Weighted clusters for the spin-1 Heisenberg model in a field on the anisotropic honeycomb lattice, J = (1, 0.5), h = 1

Spins 1 sit on the infinite anisotropic honeycomb lattice. Its 2D cell has two sites (A1, A2), and A2(−1,0) is A2 shifted by (−1,0) cells. Each cell's three bonds form two symmetry classes:
class 1, J₁ = 1: A1–A2, A1–A2(−1,0) (making chains)
class 2, J₂ = 0.5: A1–A2(0,−1) (making dimers)
H = Σ J Sᵢ·Sⱼ − h Σ Sᶻᵢ counts each bond once, with h = 1 and ħ = 1. Bound the ground-state energy per site, e.

Bounds are rounded outwards (lower ones down, upper ones up). Unless stated otherwise, gaps and percentages come from the printed numbers.

Let c₁, c₂ be the means of ⟨S·S⟩ over each class and m that of ⟨Sᶻ⟩ over the sites. Then e = c₁ + 0.25 c₂ − m. Let each bond take the field 0.4 |J| from each end. One bond has S·S = −2, −1, 1 at total spin 0, 1, 2, and its lowest levels there are −2, −1.4, 0.2 in class 1; −1, −0.7, 0.1 in class 2. Term by term, e ≥ −2 − (1/2) × 1 = −2.5000.

Any state bounds e from above. These repeat a unit along the given cell vectors, perhaps with commuting or disjoint gates on top, so that interval arithmetic can evaluate them on the infinite lattice.
optimized unit | repeated by | e ≤
two unentangled spins | (1,0) (0,1) | −1.35 + 10⁻⁶
two spins with 3 commuting gates exp(−iθSᶻSᶻ), one a bond, in local axes | (1,0) (0,1) | −1.5768
one 10-site cluster | (2,1) (1,−2) | −1.5645
one 10-site cluster joined by one 3-site and one 2-site gate | (2,−3) (1,1) | −1.5953

For Anderson's cluster bound, spread one cell's total couplings, 2 for c₁, 0.5 for c₂ and −2 for m, over the matching terms in a cluster, to make an operator W. Averaged over its symmetry copies, ⟨W⟩ = 2e in the ground state, so e ≥ λ/2 for its lowest eigenvalue λ. The weights can be tuned, and other terms added with weights that cancel over equivalent places, since neither changes that average. These are five of 20 clusters tried with tuned weights, each the best trade-off of bound and simplicity in its size range, except III, picked as a weaker contrast:
I, A1 with its three neighbours: A1, A2(0,−1), A2, A2(−1,0)
II, a class-2 bond with three of its four neighbours: A1, A2(0,−1), A1(0,−1), A1(1,−1), A2(−1,0)
III, a hexagon: A1, A2, A1(1,0), A2(1,−1), A1(1,−1), A2(0,−1)
IV, A1 with two of its three neighbours and four further sites: A1, A2, A2(−1,0), A1(0,1), A1(−1,1), A1(1,0), A1(−1,0)
V, A1 with its three neighbours and five further sites: A1, A2(0,−1), A2, A2(−1,0), A1(0,1), A1(−1,1), A2(−1,1), A1(1,0), A1(−1,0)

The table has certified lower bounds on e, with the number of free weights in brackets. The gap is from a row's best bound to the best trial state's energy, relative to that energy's magnitude, 1.5953.
cluster | sites | bonds by class | equal weights | tuned weights | added one- and two-site terms | added three-site terms | gap | seconds
I | 4 | 2+1 | −2.1990 | −1.7776 (2) | −1.7650 (6) | none free | 11% | 0.6
II | 5 | 3+1 | −1.9864 | −1.7746 (6) | −1.7553 (35) | −1.7443 (99) | 9.3% | 3
III | 6 | 4+2 | −1.8541 | −1.8311 (1) | −1.8248 (3) | none free | 14% | 0.9
IV | 7 | 4+2 | −2.0898 | −1.7236 (4) | −1.6879 (30) | −1.6832 (90) | 5.5% | 11
V | 9 | 6+3 | −1.8739 | −1.7062 (8) | −1.6758 (64) | not run | 5.0% | 39
On V, tuned weights close 60% of the gap from −1.8739 and added one- and two-site terms 11%. The 5 sites of II beat the 6 of III by 0.0805.

Number the sites of V from 1 to 9. Each row's terms share its weight evenly.
for | terms | equal weight | mean in a ground state of that W | tuned weight
c₁ | 1–3, 1–4 | 2/3 | −1.353 | 1.32
c₁ | 3–8, 4–9 | 2/3 | −1.424 | 0.6
c₁ | 5–7, 6–7 | 2/3 | −1.469 | 0.08
c₂ | 1–2 | 1/6 | 0.243 | 0.16
c₂ | 3–5, 4–6 | 1/3 | −0.873 | 0.34
m | 1 | −2/9 | 0.522 | −0.62
m | 2 | −2/9 | 0.956 | −0.06
m | 3, 4 | −4/9 | −0.444 | −0.92
m | 5, 6 | −4/9 | 0.698 | −0.14
m | 7 | −2/9 | −0.482 | −0.04
m | 8, 9 | −4/9 | 0.748 | −0.22
Equal weights let m be −0.482 on site 7 but 0.956 on the equivalent site 2. Tuning gives these two terms the weights −0.040 and −0.060, and both means become 0.129 in a mixture of the tuned W's lowest states. For total Sᶻ = −1, 0, 1, 2, 3, W's lowest levels are −3.3235, −3.3801, −3.4126, −3.4119, −3.3777, and no other sector goes below the least of them. With these rounded weights, interval Cholesky factorization proves W ≥ −3.4126, so e ≥ −1.7063. The table's −1.7062 comes from a separate certificate, with the weights tuned to seven decimals.

That optimum still tells apart operators that the lattice makes equivalent. Added terms equalize the sets (a), (b) and (c) in turn, each the best of up to four tried, using seven of the 56 further free weights.
set | added terms | mean just before its turn | weight
(a) | SˣSˣ + SʸSʸ on 1–5, 1–6 | 0.733 | 0.008
(a) | SˣSˣ + SʸSʸ on 2–3, 2–4 | 0.777 | −0.013
(a) | SˣSˣ + SʸSʸ on 3–7, 4–7 | 0.699 | −0.205
(a) | SˣSˣ + SʸSʸ on 5–8, 6–9 | 0.903 | 0.21
(b) | SˣSˣ + SʸSʸ on 2–8, 2–9 | −0.951 | −0.096
(b) | SˣSˣ + SʸSʸ on 3–6, 4–5 | −0.760 | 0.096
(c) | Sᶻ₁Sᶻ₅, Sᶻ₁Sᶻ₆ | 0.145 | −0.037
(c) | Sᶻ₂Sᶻ₃, Sᶻ₂Sᶻ₄ | 0.158 | 0.047
(c) | Sᶻ₄Sᶻ₇, Sᶻ₃Sᶻ₇ | 0.126 | −0.13
(c) | Sᶻ₅Sᶻ₈, Sᶻ₆Sᶻ₉ | 0.203 | 0.12
The eleven earlier weights are now 1.262, 0.606, 0.132, 0.161, 0.339, −0.601, −0.048, −0.952, −0.153, −0.063, −0.183. With this rounding, W ≥ −3.3694, so e ≥ −1.6847, a gain of 0.0216. With unrounded weights, the three steps bring 54%, 33% and 13% of the gain. The table's −1.6758 comes from a separate certificate, with all 64 free weights tuned to seven decimals.

The best lower bound is the table's entry for V with added one- and two-site terms, whose certificate isn't printed. So −1.6758 ≤ e ≤ −1.5953, which is 0.2453 to 0.3258 below the unentangled state's −1.35. Diagonalizing 10 sites with periods (2,1) (1,−2) gives an uncertified −1.6659.
uncertified mean | optimum of cluster V | best trial state | difference × coefficient in e
c₁ | −1.2919 | −1.2580 | 0.0339
c₂ | −1.0044 | −0.7298 | 0.0687
m | 0.1327 | 0.1549 | −0.0222
The last column adds up to 0.0804, which differs from cluster V's gap of 0.0805 owing to rounding.

Retuning cluster IV, without added terms, at other values of h gives these bounds, beside its uncertified means:
h | e ≥ | c₁ | c₂ | m
0.25 | −1.6534 | −1.36 | −1.12 | 0.04
0.5 | −1.6672 | −1.35 | −1.12 | 0.07
0.75 | −1.6905 | −1.33 | −1.11 | 0.11
1.25 | −1.7650 | −1.26 | −1.09 | 0.19
1.5 | −1.8170 | −1.20 | −1.06 | 0.23
2 | −1.9529 | −1.10 | −1.00 | 0.30
Used as a trial state at another h, the original ground state has energy e + (−m)(h − 1), which can't be below that row's bound. Since e ≤ −1.5953, h = 2 gives m ≤ (−1.9529 + 1.5953)/(−1) ≤ 0.358 and h = 0.25 gives m ≥ (−1.6534 + 1.5953)/0.75 ≥ −0.078.